Relaxation rate of a birth–death process with cooperative self-activation

A count n = 0, 1, 2, … rises by one at rate b(n) = 8 + 12n²/(n² + 9) (inflow + cooperative self-activation) and falls by one at rate d(n) = 0.25n + 0.2n(n − 1) + 0.02n(n − 1)(n − 2) (decay + pairwise competition + three-body loss). Bound the generator's gap Δ, with no cut-off on n.

Bounds are rounded outwards (lower ones down, upper ones up), and the constant B in Hardy's inequality is rounded up. Percentages come from the printed bounds.

For any observable f, the differences f(n+1) − f(n) decay under a tridiagonal matrix whose row n is −d(n), a(n) = b(n) + d(n+1), −b(n+1). Constants drop out, so its lowest level is Δ. A positive trial vector with successive ratios v(n) gives Chen's Barta-type bound Δ ≥ inf κ(n), κ = a(n) − d(n)/v(n−1) − b(n+1)v(n).
With v = 1, κ = (6n⁶ + 46n⁵ + 207n⁴ + 804n³ + 1627n² − 18090n − 8550)/[100(n² + 9)(n² + 2n + 10)], and runs −0.95, −1.84, −1.14, 0.13, 97/68, 2.67, …. Its least value is at n = 1, and gives no bound.

From π(n+1)/π(n) = b(n)/d(n+1), the equilibrium π runs 6.4×10⁻⁶, 0.00020, 0.0021, 0.012, 0.042, 0.103, 0.175, 0.215, 0.196, 0.136, 0.073, 0.031, 0.011, 0.0030, …, with median 7. Hardy's inequality gives Δ ≥ 1/(4B), where B is the largest product of a tail's probability and the resistance Σ1/(πb) between it and the median. From the unrounded π, the largest on each side are 0.160 × 0.900 for n ≤ 5 and 0.254 × 0.532 for n ≥ 9. So Δ ≥ 1/(4 × 0.144) ≥ 1.73.

To force κ ≥ x, take p(n) = b(n+1)v(n) from the pivots p(n) = a(n) − x − b(n)d(n)/p(n−1). Long values of b, d and a are shown to five digits, but used unrounded:
n | b | d | a | p at x = 4.4, rounded down | at 4.6, up
0 | 8 | 0 | 8.25 | 3.85 | 3.65
1 | 9.2 | 0.25 | 10.1 | 5.1 | 4.87
2 | 152/13 | 0.9 | 13.762 | 7.29 | 7.01
3 | 14 | 2.07 | 17.88 | 9.5 | 9.15
4 | 15.68 | 3.88 | 22.13 | 11.3 | 10.9
5 | 286/17 | 6.45 | 4543/170 | 12.7 | 12.2
6 | 17.6 | 9.9 | 31.95 | 13.8 | 13.1
7 | 526/29 | 14.35 | 38.058 | 14.7 | 13.6
8 | 1352/73 | 19.92 | 45.251 | 15.7 | 13.6
9 | 18.8 | 26.73 | 53.7 | 17.2 | 12.2
10 | 2072/109 | 34.9 | 63.559 | 20.5 | 4.59
11 | 1246/65 | 44.55 | 4873/65 | – | −115
As p(10) ≥ b(11), continue with v = 1. Then κ(11 + j) − 4.4 ≥ (6j⁶ + 442j⁵ + 13187j⁴ + 205052j³ + 1751551j² + 7723050j + 13376250)/[100(j² + 24j + 153)(j² + 22j + 130)] ≥ 0, so Δ ≥ 4.4. The pivot −115 shows that a finite block has a level at or below 4.6, so Δ ≤ 4.6.

The same two tests, with x optimized:
pivots kept | tail v | Δ ≥ | Δ ≤ | width over the best upper bound | seconds
2 | 1 | none | 7.40 | – | 0.2
5 | 1 | 1.05 | 6.23 | 115% | 0.2
7 | 1 | 2.94 | 5.62 | 60% | 0.2
10 | 1 | 4.35 | 4.74 | 8.7% | 0.2
12 | 1 | 4.488 | 4.532 | 0.98% | 0.2
15 | 1 | 4.49905 | 4.49945 | 0.0089% | 0.2
17 | 1 | 4.49912 | 4.49914 | <0.001% | 0.2

So 4.49912 ≤ Δ ≤ 4.49914, a width of under 0.001% of the upper bound. Hardy reaches 38% of that bound. The test function n has ⟨b⟩/Var n ≈ 18.0/3.43, about 1.17 times that bound (uncertified).